Quantum bond vibrations in a C₁₃H₁₁⁺ skeleton with two six-membered rings

In a Su–Schrieffer–Heeger model without Coulomb terms, 12 π electrons in all, each of spin ½, move on 13 carbon atoms, bonded along 1–2–3–4–5–6–7–8–9–10–11–12–3, 4–9, 11–13. The one-electron matrix h has −t on each of the 14 bonds, and each t is the coordinate of its own untruncated oscillator, with the potential (t − 1)²/κ and the quantum ω. In units of an unstrained bond's hopping, κ = 1 and ω = 0.1. Enclose the ground energy E, counted from the free oscillators' zero-point energy.

Bounds are rounded outwards (lower ones down, upper ones up), and both terms of a bond's energy are rounded so as to lower it. The tables' gaps come from the printed numbers.

At t = 1, det(x + h) = x(x − 1)(x + 1)(x¹⁰ − 13x⁸ + 59x⁶ − 114x⁴ + 87x² − 17). The occupied Hückel levels are −2.392, −1.781, −1.596, −1.125, −1.000, −0.539, which before rounding give −16.867. A Lewis structure that doubles 1–2, 3–12, 5–6, 7–8, 9–10, 11–13, at t = 2, gives E ≤ −6·3 = −18.

At any geometry the electrons' energy is at least −tr|X| − μ, with X = h − μ, and tr|X| ≤ tr(A + XA⁻¹X)/2 for every matrix A > 0. That is quadratic in the t's, so H lies above a set of softened harmonic oscillators. For μ = 0 and a diagonal A, each atom adds −A/2. A bond gains −ct², with c the mean of 1/A on its two atoms, and its ground energy is −c/(1 − κc) + (ω/2)(√(1 − κc) − 1).
A = 2.5, as in McClelland's bound, gives E ≥ −13·1.25 − 14(0.6667 + 0.0113) = −25.742. Better, take A = 1.9 on the two atoms with one bond, 2.4 on the seven atoms with two bonds and 2.8 on the four atoms with three bonds:
one bond of type 1–2: c = 215/456, 1 − κc = 241/456, energy −0.8922 − 0.0137
one bond of type 1–3: c = 235/532, 1 − κc = 297/532, energy −0.7913 − 0.0127
three bonds of type 2–2: c = 5/12, 1 − κc = 7/12, energy −0.7143 − 0.0119
seven bonds of type 2–3: c = 65/168, 1 − κc = 103/168, energy −0.6311 − 0.0109
two bonds of type 3–3: c = 5/14, 1 − κc = 9/14, energy −0.5556 − 0.01
So E ≥ −(2·1.9 + 7·2.4 + 4·2.8)/2 − 1·0.9059 − 1·0.804 − 3·0.7262 − 7·0.642 − 2·0.5656 = −25.4137.

From above, relaxing the bonds to t = 1 + κp, with p the bond order, moves the levels to −3.73, −2.89, −2.54, −1.81, −1.74, −1.11, at an elastic cost of 5.408. From the unrounded levels, that determinant gives E ≤ −22.215, and mixing in states with one phonon and one electron–hole pair gives E ≤ −22.273 (20 ms). The unrounded levels' HOMO–LUMO gap goes from 0.539 to 1.109. The tables give upper minus lower bound relative to the upper bound's gain over Hückel, here 5.406. The choice A = |X|, with μ at the Fermi level, makes the inequality exact at one geometry. At the relaxed one its diagonal is 1.84, 2.26, 2.44, 2.40, 2.17, 2.17, 2.22, 2.12, 2.52, 1.93, 2.61, 2.02, 1.46. The first two rows are worked above, and the last bound is a separate certificate with a full matrix A.
A | E ≥ | gap
a number | −25.742 | 64%
by number of bonds | −25.4137 | 58%
|X| with every t ≈ 1.60 | no bound: the oscillators are unstable | undefined
|X| at the relaxed geometry | no bound: the oscillators are unstable | undefined
optimized (30 ms) | −22.499 | 4.2%

The optimized A leaves frequencies of 0.28, 0.47, 0.49, 0.51, 0.54, 0.58, 0.61, 0.65, 0.67, 0.72, 0.74, 0.76, 0.77, 0.79 times ω. Against the determinant it loses 0.284, 4.2% of that in the potential's minimum and 95.8% in zero-point energy, while the phonon admixture gains 0.058. Uncertified:
bonds | Hückel p | relaxed t | mean t in the lower bound
1–2 | 0.90 | 1.95 | 1.93
2–3 | 0.42 | 1.32 | 1.33
3–4 | 0.47 | 1.44 | 1.44
3–12 | 0.70 | 1.78 | 1.75
4–5 | 0.59 | 1.59 | 1.58
4–9 | 0.51 | 1.52 | 1.51
5–6 | 0.70 | 1.72 | 1.70
6–7 | 0.61 | 1.57 | 1.57
7–8 | 0.72 | 1.76 | 1.74
8–9 | 0.54 | 1.50 | 1.50
9–10 | 0.59 | 1.61 | 1.60
10–11 | 0.54 | 1.52 | 1.51
11–12 | 0.49 | 1.42 | 1.43
11–13 | 0.64 | 1.71 | 1.70

one change | range of relaxed t | E ≥, relaxed A | E ≥, optimized A | E ≤ | gap
ω = 0.03 | as above | unstable | −22.304 | −22.233 | 1.3%
ω = 0.3 | as above | unstable | −23.013 | −22.374 | 12%
ω = 0.5 | as above | unstable | −23.487 | −22.460 | 18%
ω = 1 | as above | unstable | −24.574 | −22.635 | 34%
κ = 0.1 | 1.04 to 1.09 | −17.434 | −17.434 | −17.405 | 5.4%
κ = 0.2 | 1.08 to 1.18 | −18.000 | −17.999 | −17.943 | 5.2%
κ = 0.3 | 1.12 to 1.28 | −18.564 | −18.562 | −18.482 | 5.0%
κ = 1.2 | 1.36 to 2.14 | unstable | −23.628 | −23.363 | 4.1%
κ = 1.5 | 1.42 to 2.44 | unstable | −25.331 | −25.005 | 4.0%